A moment bootstrap for the Hubbard model on the square lattice with diagonal bonds at n = 3/4

Spin-½ electrons move on an infinite two-dimensional lattice. The bond vectors, in the lattice basis, are of two types:
  α (sides): (1,0), (0,1), with t = 1
  β (diagonals): (1,1), (1,−1), with t = −0.5
Each site has eight bonds.

  H = −Σ_bonds t T_ij + Σ_sites U d_i,

with T_ij = Σ_σ (c†_iσ c_jσ + h.c.), n_i = n_i↑ + n_i↓ and d_i = n_i↑ n_i↓. Here U = 5. There are n = 3/4 electrons per site, and e is the ground-state energy per site. Which families of operators raise the lower bound on e most?

Bounds on e are rounded outwards (lower ones down, upper ones up), and a tiny safety margin can shift even round values. Gaps and percentages come from the rounded bounds.

For any operators O_a, the matrix ⟨O_a† O_b⟩ is positive semidefinite. The expectation values (moments) of a ground state averaged over the symmetries of H obey this. So the least energy of all symmetric moments that do, and that have the given density, is a lower bound, which a sum of squares certifies. Sites are named by position, so 10 is the site at (1,0). The equation of motion
  [c↑(11), H] = 0.5 [c↑(00) + c↑(02) + c↑(20) + c↑(22)] − [c↑(01) + c↑(10) + c↑(12) + c↑(21)] + 5 n↓(11) c↑(11)
suggests which O to try.

Positive density matrices on single bonds, kept throughout, give e ≥ −3.9395. At that optimum the amplitudes g = ⟨c†_i↑ c_j↑⟩ around a site have Σg² = 8 × 0.3698² ≈ 1.094, above Pauli's limit ⟨n↑⟩(1 − ⟨n↑⟩) = 0.375 × 0.625 ≈ 0.234. Operators are taken from windows: those of radius 0 to 3, counted in bonds, around the sites 00 01 10 11 hold 4, 16, 36 and 64 sites. Taking as O every c_i and c†_i in the largest window gives −1.4156. That optimum has Σg² = 4 × 0.173² + 4 × 0.011² ≈ 0.120. The site is empty, spin up, spin down or doubly occupied with probabilities 0.2523, 0.3727, 0.3727 and 0.0023, for which Cauchy–Schwarz allows 0.3727(√0.2523 + √0.0023)² ≈ 0.113, so no state has these moments. Adding b_iσ = (2n_i,−σ − 1)c_iσ gives −1.2227. With windows of radius 0, 1, 2 and 3 this bound is −1.5001, −1.2920, −1.2318 and −1.2227.

Upper bounds come from trial states. Uncorrelated sites, filled at random so as to minimize just the on-site terms, have energy 0. A Hartree–Fock state in a quadrupled cell (local spins up to 0.34, hardly any net spin) gives e ≤ −0.8890. Separate strips holding 3/4 of the bonds, in matrix-product states of bond dimension 120, give e ≤ −0.8704. A gap is the distance from a lower bound to −0.8890, relative to the energy 0.8890 gained over the uncorrelated sites.

Each round now tries every remaining family and keeps the best. One-site operators fill the window of radius 1, and the others that of radius 0, which has 6 bonds. Here a pair i, j is a bond; a triple i, j, k is any three connected sites; ñ_i = n_i − 1; S is the spin. Adjoints and all spin components are included. The 4-site ρ is the density matrix of the sites 00 01 10 11. A ground state also has ⟨[H, O]⟩ = 0, which is tried for number-conserving O of low degree whose equation needs no new moments. Each entry is the rise of the rounded lower bound, in percent of the distance 0.3337 from −1.2227 to the upper bound, and 0 stands for anything under 0.05.
family | new moments at first | round 1 | round 2 | round 3 | round 4 | round 5
{n_i, n_i², S_i, c†_i c_j} | 63 | 0 | 0 | 0.2 | 0 | 0
{c_i c_i, c_i c_j} | 24 | 0 | 0 | 0 | 0 | 0
ñ_i c_j | 147 | 2.9 | 0.5 | 0.6 | 0.4 | kept
S_i c_j | 149 | 15.7 | kept | kept | kept | kept
c†_i c_j c_j | 151 | 0 | 0.1 | 0.1 | 0.1 | 0.1
S_i S_j | 4 | 0 | 0 | 0 | 0 | 0
S_i b_j | 149 | 6.2 | 2.4 | kept | kept | kept
ñ_i b_j | 147 | 2.5 | 0.1 | 0.4 | 0.1 | 0.2
ñ_i ñ_j c_k | 217 | 0 | 0 | 0 | 0.1 | 0.1
4-site ρ | 157 | 1.0 | 0.3 | 0.7 | kept | kept
⟨[H, O]⟩ = 0 | 0 | no equations | no equations | no equations | no equations | no equations
Most of what ñ_i b_j offered in round 1 is also supplied by S_i c_j.

In the ladder each row adds to those above it. The last columns are some uncertified means at one optimum. Sums and limits use their unrounded values.
added | moments | largest matrix | seconds for this solve alone | lower bound | gap | d_i | T_ij on α | T_ij on β | S_i·S_j on α | S_i·S_j on β | Σg² | its Cauchy–Schwarz limit
bonds only | 18 | 4 | <0.1 | −3.9395 | 343% | 0.100 | 1.479 | −1.479 | −0.226 | −0.226 | 1.094 | 0.226
c_i | 51 | 64 | 0.1 | −1.4156 | 59% | 0.002 | 0.691 | −0.046 | −0.372 | −0.150 | 0.120 | 0.113
b_i | 117 | 128 | 0.8 | −1.2227 | 38% | 0.009 | 0.571 | −0.127 | −0.177 | −0.175 | 0.085 | 0.134
S_i c_j | 266 | 140 | 1 | −1.1702 | 32% | 0.016 | 0.568 | −0.114 | −0.022 | 0.028 | 0.084 | 0.148
S_i b_j | 413 | 152 | 2 | −1.1623 | 31% | 0.018 | 0.566 | −0.123 | −0.029 | 0.018 | 0.084 | 0.152
4-site ρ | 543 | 152 | 3 | −1.1598 | 30% | 0.019 | 0.569 | −0.117 | −0.031 | 0.006 | 0.084 | 0.153
ñ_i c_j | 680 | 164 | 4 | −1.1585 | 30% | 0.019 | 0.568 | −0.118 | −0.031 | 0.005 | 0.084 | 0.154
ñ_i b_j | 812 | 176 | 5 | −1.1578 | 30% | 0.019 | 0.568 | −0.118 | −0.030 | 0.002 | 0.084 | 0.154
all the others at once | 1203 | 200 | 10 | −1.1569 | 30% | 0.019 | 0.565 | −0.121 | −0.027 | 0.001 | 0.084 | 0.153
A spin with eight neighbours has Σ_j S_i·S_j ≥ −2.5. In the row 'c_i', a site holds a spin with probability 0.745, which allows −1.863, yet the sum is −2.085. The later rows respect this to 0.01.

From the bound −1.1578 after round 5, leaving out c_i costs 0.2459; b_i costs 0.1062; S_i c_j costs 0.0298; S_i b_j costs 0.0092; ñ_i c_j costs 0.0015; 4-site ρ costs 0.0008; ñ_i b_j costs 0.0007.

The gap 0.2679 of the best bound splits among the terms of H by the difference of their uncertified means:
term | coefficient per site | mean in the bound | in the best trial state | part of the gap
d_i | 5 | 0.0190 | 0.0270 | 0.0400
T_ij on α bonds | −2 | 0.5653 | 0.4086 | 0.3134
T_ij on β bonds | 1 | −0.1211 | −0.2067 | −0.0856
These approximate parts add up to 0.2678.

Result: −1.1569 ≤ e ≤ −0.8890, a gap of 30%.